Bottom of the lowest band, from local energies, in a centred rectangular lattice with plane group c2mm

A particle in the infinite continuum has H = −∇² + V, where

V = 2 C₁
C₁ = cos x cos y

The coordinates are the phases bᵢ·r of the conventional cell's reciprocal basis, so ∇² = ∂x² + 0.75∂y², with energies in units of ħ²b₁²/2m. Reciprocal vectors G = (h, j) have integer entries with h + j even, and |G|² = h² + 0.75j². Bound the least energy E₀, which is measured from V's mean.

Bounds are rounded outwards (lower ones down, upper ones up). Percentages come from the printed numbers.

Term by term, V ≥ v = −(2×1) = −2. To improve on E₀ ≥ −2, write H = (∇ + ∇S)†·(∇ + ∇S) + ε, with S real and periodic. Here ε = V + ∇²S − |∇S|² is the local energy of exp(−S). The first term is nonnegative and annihilates exp(−S), so min ε ≤ E₀ ≤ max ε (Barta).

Build S from C₁. Each symmetrized wave C below has −∇²C = tC, so its coefficient in ∇Cᵢ·∇Cⱼ is that in CᵢCⱼ times (tᵢ + tⱼ − t)/2.

wave | t | size at most
C₁ | 1.75 | 1
C₂ = cos 2y | 3 | 1
C₃ = cos 2x | 4 | 1
C₄ = cos 2x cos 2y | 7 | 1

C₁² = 1/4 + (1/4) C₂ + (1/4) C₃ + (1/4) C₄, so |∇C₁|² = 7/16 + (1/16) C₂ − (1/16) C₃ − (7/16) C₄

For S = s₁C₁, ε has mean −0.4375 s₁², and its terms include C₁ times 2 − 1.75 s₁.

The coefficient 8/7 would make ∇²S cancel V. Tuned for a term-by-term estimate, S = 0.87 C₁ gives
ε = −0.33114375 + 0.4775 C₁ − 0.04730625 C₂ + 0.04730625 C₃ + 0.33114375 C₄.
The waves add up to at most 0.9033 in size, so E₀ ≥ −1.235.

Tuned for the true minimum, S = 0.76 C₁ gives
ε = −0.2527 + 0.67 C₁ − 0.0361 C₂ + 0.0361 C₃ + 0.2527 C₄.
Subdivision proves −0.772 ≤ ε ≤ 0.68 everywhere.

Since min ε is concave in S, it can be maximized numerically, and then proved by subdivision. The listed waves join S in order of their terms' sizes in the last ε above. The shortfall is measured from the upper end of −0.5086596 ≤ E₀ ≤ −0.5086595, which Ritz's method and a Schur complement give in 520 fully symmetric functions (the ground state is positive, so it has that symmetry).

waves in S | rounded coefficient of C₁ | E₀ ≥ | relative shortfall | time
C₁ | 0.76 | −0.772 | 52% | 13 ms
+ C₂, C₄ | 0.95 | −0.587 | 15% | 19 ms
+ C₃ | 0.97 | −0.574 | 13% | 29 ms
+ 4 more from the previous row's ε | 1.0 | −0.520 | 2.2% | 45 ms
+ 8 more from the previous row's ε | 1.1 | −0.5103 | 0.32% | 0.1 s
+ 16 more from the previous row's ε | 1.1 | −0.508755 | 0.019% | 0.6 s

The dual of the first row minimizes the energy over densities subject only to the uncertainty relation ⟨−∇²⟩ ≥ (49/64) ⟨C₁⟩²/⟨7/16 + (1/16) C₂ − (1/16) C₃ − (7/16) C₄⟩. These means are uncertified:

mean of | relaxed density | ground state
C₁ | −0.58 | −0.46
−∇² | 0.39 | 0.41

Second-order perturbation theory gives −2²×(1/4)/1.75 ≈ −0.5714, which is provably too low, by about 12% of |E₀|.